Anticommutation bounds for the Γ model on a Möbius ladder with 6 rungs

With Pauli matrices X, Y, Z on 12 sites, H is the sum of
YᵢZⱼ + ZᵢYⱼ on i–j = 1–12, 2–3, 4–5, 6–7, 8–9, 10–11
XᵢZⱼ + ZᵢXⱼ on i–j = 1–2, 3–9, 4–10, 5–6, 7–8, 11–12
XᵢYⱼ + YᵢXⱼ on i–j = 1–7, 2–8, 3–4, 5–11, 6–12, 9–10
Bound its lowest eigenvalue E₀.

Bounds, including those on the stars' eigenvalues, are rounded outwards (lower ones down, upper ones up). Percentages come from the printed bounds.

The 36 terms alone give E₀ ≥ −36×1 = −36. If strings P anticommute in pairs, (Σ cP)² = Σ c². Split H into such groups, and add up their minima:
  Y₁Z₁₂ + Z₁₁X₁₂ + X₆Y₁₂ ≥ −√3
  Z₁Y₁₂ + X₁Z₂ + Y₁X₇ ≥ −√3
  Y₂Z₃ + X₃Z₉ + Y₃X₄ ≥ −√3
  Z₂Y₃ + Z₁X₂ + Y₂X₈ ≥ −√3
  Y₄Z₅ + X₅Z₆ + Y₅X₁₁ ≥ −√3
  Z₄Y₅ + X₄Z₁₀ + X₃Y₄ ≥ −√3
  Y₆Z₇ + X₇Z₈ + X₁Y₇ ≥ −√3
  Z₆Y₇ + Z₅X₆ + Y₆X₁₂ ≥ −√3
  Y₈Z₉ + Z₃X₉ + Y₉X₁₀ ≥ −√3
  Z₈Y₉ + Z₇X₈ + X₂Y₈ ≥ −√3
  Y₁₀Z₁₁ + X₁₁Z₁₂ + X₅Y₁₁ ≥ −√3
  Z₁₀Y₁₁ + Z₄X₁₀ + X₉Y₁₀ ≥ −√3
So E₀ ≥ −12×√3 ≥ −20.785.

Or split H into stars, each with half of each of one site's bonds. Their lowest eigenvalues are at least −1.708 for {1…12}, so E₀ ≥ −20.496.

From above, take a stabilizer state with Y₁Z₁₂ = Z₁Y₁₂ = Y₆Z₇ = Z₆Y₇ = X₂Y₈ = Y₂X₈ = X₃Y₄ = Y₃X₄ = X₅Y₁₁ = Y₅X₁₁ = X₉Y₁₀ = Y₉X₁₀ = −1. The other 24 terms average 0, as each anticommutes with one of these (Y₂Z₃ with X₂Y₈, Z₂Y₃ with X₂Y₈, Y₄Z₅ with Y₃X₄, Z₄Y₅ with X₃Y₄, Y₈Z₉ with Y₂X₈, Z₈Y₉ with X₂Y₈, Y₁₀Z₁₁ with X₅Y₁₁, Z₁₀Y₁₁ with Y₅X₁₁, …). So E₀ ≤ −12×1 = −12.

A Lanczos vector on 4096 states certifies E₀ ≤ −17.00551. Relative to that upper bound, the groups are 22% off, the stars 21% and the stabilizer state 29%. A moment bound minimizes ⟨H⟩ requiring only ⟨O†O⟩ ≥ 0, for O in the span of 1 and:
  the 36 single Paulis (162 moments after symmetry): E₀ ≥ −33.829, 98.9% off
  the 36 terms, knowing only which anticommute (Lovász): E₀ ≥ −20.785, 22% off
  the terms, with their true products (153 moments): E₀ ≥ −20.785, 22% off
  + all strings on a site or bond (2475 moments, 10 s): E₀ ≥ −18.432, 8.4% off
  + products of touching terms (4827 moments, 37 s): E₀ ≥ −17.689, 4.0% off

Uncertified means of each type of term:
term | Lovász | last relaxation | a ground state
YZ | −0.577 | −0.463 | −0.404
ZY | −0.577 | −0.463 | −0.404
XZ | −0.577 | −0.516 | −0.514
ZX | −0.577 | −0.516 | −0.514
XY | −0.577 | −0.495 | −0.498
YX | −0.577 | −0.495 | −0.498